Temple and Schur bounds for Mn₄ as a cubane

Sites 1, 4 are Mn²⁺ (s = 5/2); sites 2, 3 are Mn³⁺ (s = 2). H = Σ J Sᵢ·Sⱼ over 6 bonds (model values, cm⁻¹):
J = 6 on 2–3
J = 5 on 1–3
J = 4 on 1–2
J = 3 on 1–4, 2–4, 3–4
Bound E(S), the lowest energy of total spin S, and find the ground state's spin.

Bounds are rounded outwards (lower ones down, upper ones up), and the squared elements w and the terms of Schur's sum are rounded up. Errors and differences come from the printed numbers.

With S(…) summing spins, H is H₀ = 4 S₁·S₂ + 5 S(1,2)·S₃ + 3 S(1,2,3)·S₄ plus V = S₂·S₃. If S(1,2) and S(1,2,3) have spins a and b, H₀ has Kambe's levels ε = −0.5 a(a+1) + b(b+1) + 1.5 S(S+1) − 57.625. Also S₂·S₃ ≥ −2×(2 + 1) = −6.

By Weyl, a sector's nth level is at least its nth ε − 6; ρ is this bound for n = 2. Its first Kambe state has ⟨H⟩ = η ≥ E, where each bond of V adds J × projection factors × the dot product of the groups it joins. V's squared elements w to other states follow from 6j symbols, and only nonzero ones are listed. Temple gives E ≥ η − Σw/(ρ − η) if η < ρ. The Schur complement gives E ≥ L if L < ρ and Σ w/(ε − 6 − L) ≤ η − L.

S = 0, 5 multiplets: (a, b) = (9/2, 5/2) at ε = −61.25, (7/2, 5/2) at −56.75, (5/2, 5/2) at −53.25, (3/2, 5/2) at −50.75, …
  η = −61.25 + 1×(4/9)×(−11) = −2381/36, between −66.1389 and −66.1388, and ρ = −62.75.
  To (7/2, 5/2) at −56.75: w < 1.544
  Temple: E ≥ −66.1389 − 1.544/3.3888 ≥ −66.595.
  Schur: L = −66.546 works, as 1.544/3.796 ≤ 0.4068 ≤ 0.4071.

S = 1, 13 multiplets: (a, b) = (7/2, 3/2) at ε = −58.75, (9/2, 5/2) at −58.25, (5/2, 3/2) at −55.25, (7/2, 5/2) at −53.75, …
  η = −58.75 + 1×(26/63)×(−9) = −1749/28, between −62.4643 and −62.4642, and ρ = −64.25.
  To (5/2, 3/2) at −55.25: w < 2.205
  Temple fails, as η ≥ ρ.
  Schur: L = −64.251 works, as 2.205/3.001 ≤ 0.7348 ≤ 1.7867. Only L < ρ stops L from rising, although V doesn't couple the first state to the second.

Diagonalization certifies −66.375844 ≤ E(0) ≤ −66.375843. Errors from that upper end, relative to η − E ≈ −66.1388 + 66.375843 = 0.237043, with Schur and Ritz keeping the lowest Kambe states exactly:
  Weyl: ≥ −67.25 (369%)
  Temple: ≥ −66.595 (92%)
  1 state: ≥ −66.546 (72%), ≤ −66.1388 (100%)
  2 states: ≥ −66.3855 (4.1%), ≤ −66.361 (6.3%)
  3 states: ≥ −66.37628 (0.18%), ≤ −66.37512 (0.31%)
  4 states: ≥ −66.375859 (<0.01%), ≤ −66.375809 (0.014%)
Second-order perturbation theory, −66.1388 − 1.544/4.5 ≈ −66.482, is too low by 45% of η − E.

For other spins Weyl gives E(2) ≥ −58.75 from (7/2, 3/2), E(3) ≥ −49.75 from (7/2, 3/2), E(4) ≥ −37.75 from (7/2, 3/2), and no less for the rest. So S = 0 is lowest, by between −64.251 + 66.375843 = 2.124843 and −62.4642 + 66.375844 = 3.911644 cm⁻¹.